The band edge of a layered potential

(a) A particle on the line has H = −d²/dx² + V (ħ²/2m = 1). V is periodic, and each period has layers of widths w = (1, 1/4, 1) and heights h = (0, 6, 3). Enclose the bottom E₀ of the spectrum.
(b) As in (a), with h = (0, 6, 8).

Bounds are rounded outwards (lower ones down, upper ones up), the free gap is rounded down, and the rank-one test's sum is rounded up. Percentages come from the rounded numbers as printed.

(a) The bottom belongs to a periodic function, and H ≥ V + W′ − W² for any W. The mean of V is μ = (3/2 + 3)/(9/4) = 2, an upper bound. With W′ = μ − V, W passes the interfaces at 0, 2, 1, 0 plus a constant, so centring it gives E₀ ≥ 2 − 1² = 1.

On one period −d²/dx² ≥ Δ(1 − |1⟩⟨1|), with Δ ≤ 4π²/(Σw)², the free gap, and |1⟩ the normalized constant. By Cauchy–Schwarz, H ≥ E if E < Δ and Σw/(h + Δ − E) ≤ Σw/Δ. Here 64π²/81 > 15/2 = Δ, and E = 3/2 passes the rank-one test: 1/6 + 1/48 + 1/9 ≤ 0.2987 ≤ 3/10. So E₀ ≥ 3/2 = 1.5.

For an upper bound let g be periodic with mean zero and g″ = V − μ, so that ∫Vg = −∫g′². At depth t in each layer, the first-order correction is
  g = 5/48 + 5t/6 − t²: ∫g′² = 13/36, ∫g² = 1487/34560
  g = −1/16 − 7t/6 + 2t²: ∫g′² = 19/144, ∫g² = 1043/138240
  g = −11/48 − t/6 + t²/2: ∫g′² = 7/36, ∫g² = 1103/34560
In all ∫g′² = 11/16, ∫g² = 1267/15360 and ∫(V − μ)g² = −23/960. So 1 + g gives E₀ ≤ 2 + (−11/16 − 23/960)/(9/4 + 1267/15360) = 60726/35827 < 1.695.

So 1.500 ≤ E₀ ≤ 1.695, a gap of 64% of the depth below V's mean (0.307). Numerically (uncertified) E₀ ≈ 1.6934. On the same scale the lower bounds 1.000 and 1.500 miss it by 226% and 63%, and the upper bounds 2.000 and 1.695 by 100% and 0.52%.

(b) The mean of V is μ = (3/2 + 8)/(9/4) = 38/9, an upper bound. With W′ = μ − V, W passes the interfaces at 0, 38/9, 34/9, 0 plus a constant, so centring it gives E₀ ≥ 38/9 − (19/9)² = −19/81 > −0.24, no better than min V.

Here 64π²/81 > 15/2 = Δ, and E = 5/2 passes the rank-one test: 1/5 + 1/44 + 1/13 ≤ 0.29966 ≤ 3/10. So E₀ ≥ 5/2 = 2.5.

At depth t in each layer, the first-order correction is
  g = 5/108 + 20t/9 − 19t²/9: ∫g′² = 364/243, ∫g² = 1501/6480
  g = 17/108 − 2t + 8t²/9: ∫g′² = 193/243, ∫g² = 427/77760
  g = −31/108 − 14t/9 + 17t²/9: ∫g′² = 316/243, ∫g² = 4247/19440
In all ∫g′² = 97/27, ∫g² = 11809/25920 and ∫(V − μ)g² = −521/3645. So 1 + (4/5)g gives E₀ ≤ 38/9 + (−776/225 − 8336/91125)/(9/4 + 11809/40500) < 2.83.

So 2.50 ≤ E₀ ≤ 2.83, a gap of 23% of the depth below V's mean (1.42). Numerically (uncertified) E₀ ≈ 2.805. On the same scale the lower bounds −0.24 and 2.50 miss it by 214% and 21%, and the upper bounds 4.23 and 2.83 by 100% and 1.8%.